The minimal polynomial of the XY model in a field on a single bond

Each site has a spin ½ with Pauli matrices X, Y, Z, and a string is a product of these. Without writing a matrix, find the lowest eigenvalue E₀ of
  (a) H = −X₁X₂ + Y₁Y₂ − Z₁ − Z₂
  (b) H = 3X₁X₂ − Y₁Y₂ − 4Z₁ − 4Z₂
  (c) H = X₁X₂ + 2Y₁Y₂ − 5Z₁ − Z₂
  (d) H = 3X₁X₂ + 2Y₁Y₂ − 4Z₁ − 4Z₂

(a) In H², only commuting pairs leave cross terms:
  2(−X₁X₂)(Y₁Y₂) = 2Z₁Z₂
  2(−Z₁)(−Z₂) = 2Z₁Z₂
Multiplying on,
  H² = 4 + 4Z₁Z₂
  H³ = −8X₁X₂ + 8Y₁Y₂ − 8Z₁ − 8Z₂

Try H³ = a + bH + cH². Three of the coefficients require
  X₁X₂: −b = −8
  Z₁Z₂: 4c = 0
  constant: a + 4c = 0
The only solution is a = 0, b = 8, c = 0, and it fits every string. No lower degree works, so the eigenvalues are exactly the roots of x³ − 8x = x(x² − 8). The lowest root is −2√2 ≈ −2.8284.

Dividing out that root leaves q(x) = x² − 2√2 x, with q(E₀) = 16, and the projector on the lowest level is
  q(H)/q(E₀) = (1/4)[1 + (√2/2)X₁X₂ − (√2/2)Y₁Y₂ + (√2/2)Z₁ + (√2/2)Z₂ + Z₁Z₂].
Its trace is 4·(1/4) = 1, the number of ground states, and each coefficient in the bracket is that string's mean over them. As a check, ⟨H⟩ = −√2/2 − √2/2 − √2/2 − √2/2 = −2√2.

(b) The cross terms are
  2(3X₁X₂)(−Y₁Y₂) = 6Z₁Z₂
  2(−4Z₁)(−4Z₂) = 32Z₁Z₂
Multiplying on,
  H² = 42 + 38Z₁Z₂
  H³ = 164X₁X₂ − 156Y₁Y₂ − 320Z₁ − 320Z₂
  H⁴ = 3208 + 3192Z₁Z₂

Try H⁴ = a + bH + cH² + dH³. Four of the coefficients require
  Z₁Z₂: 38c = 3192
  constant: a + 42c = 3208
  X₁X₂: 3b + 164d = 0
  Y₁Y₂: −b − 156d = 0
The only solution is a = −320, b = 0, c = 84, d = 0, which fits every string and gives x⁴ − 84x² + 320 = (x − 2)(x + 2)(x² − 80). The lowest root is −4√5 ≈ −8.9443.

Now q(x) = x³ − 4√5 x² − 4x + 16√5, with q(E₀) = −608√5, and
  q(H)/q(E₀) = (1/4)[1 − (√5/5)X₁X₂ + (√5/5)Y₁Y₂ + (2√5/5)Z₁ + (2√5/5)Z₂ + Z₁Z₂].
Its trace is 4·(1/4) = 1. As a check, ⟨H⟩ = 3·(−√5/5) − √5/5 − 4·(2√5/5) − 4·(2√5/5) = −4√5.

(c) The cross terms are
  2(X₁X₂)(2Y₁Y₂) = −4Z₁Z₂
  2(−5Z₁)(−Z₂) = 10Z₁Z₂
Multiplying on,
  H² = 31 + 6Z₁Z₂
  H³ = 19X₁X₂ + 56Y₁Y₂ − 161Z₁ − 61Z₂
  H⁴ = 997 + 372Z₁Z₂

Try H⁴ = a + bH + cH² + dH³. Four of the coefficients require
  Z₁Z₂: 6c = 372
  constant: a + 31c = 997
  X₁X₂: b + 19d = 0
  Y₁Y₂: 2b + 56d = 0
The only solution is a = −925, b = 0, c = 62, d = 0, which fits every string and gives x⁴ − 62x² + 925 = (x − 5)(x + 5)(x² − 37). The lowest root is −√37 ≈ −6.0828.

Now q(x) = x³ − √37 x² − 25x + 25√37, with q(E₀) = −24√37, and
  q(H)/q(E₀) = (1/4)[1 + (√37/37)X₁X₂ − (√37/37)Y₁Y₂ + (6√37/37)Z₁ + (6√37/37)Z₂ + Z₁Z₂].
Its trace is 4·(1/4) = 1. As a check, ⟨H⟩ = √37/37 + 2·(−√37/37) − 5·(6√37/37) − 6√37/37 = −√37.

(d) The cross terms are
  2(3X₁X₂)(2Y₁Y₂) = −12Z₁Z₂
  2(−4Z₁)(−4Z₂) = 32Z₁Z₂
Multiplying on,
  H² = 45 + 20Z₁Z₂
  H³ = 95X₁X₂ + 30Y₁Y₂ − 260Z₁ − 260Z₂
  H⁴ = 2425 + 1800Z₁Z₂

Try H⁴ = a + bH + cH² + dH³. Four of the coefficients require
  Z₁Z₂: 20c = 1800
  constant: a + 45c = 2425
  X₁X₂: 3b + 95d = 0
  Y₁Y₂: 2b + 30d = 0
The only solution is a = −1625, b = 0, c = 90, d = 0, which fits every string and gives x⁴ − 90x² + 1625 = (x − 5)(x + 5)(x² − 65). The lowest root is −√65 ≈ −8.0623.

Now q(x) = x³ − √65 x² − 25x + 25√65, with q(E₀) = −80√65, and
  q(H)/q(E₀) = (1/4)[1 − (√65/65)X₁X₂ + (√65/65)Y₁Y₂ + (8√65/65)Z₁ + (8√65/65)Z₂ + Z₁Z₂].
Its trace is 4·(1/4) = 1. As a check, ⟨H⟩ = 3·(−√65/65) + 2·(√65/65) − 4·(8√65/65) − 4·(8√65/65) = −√65.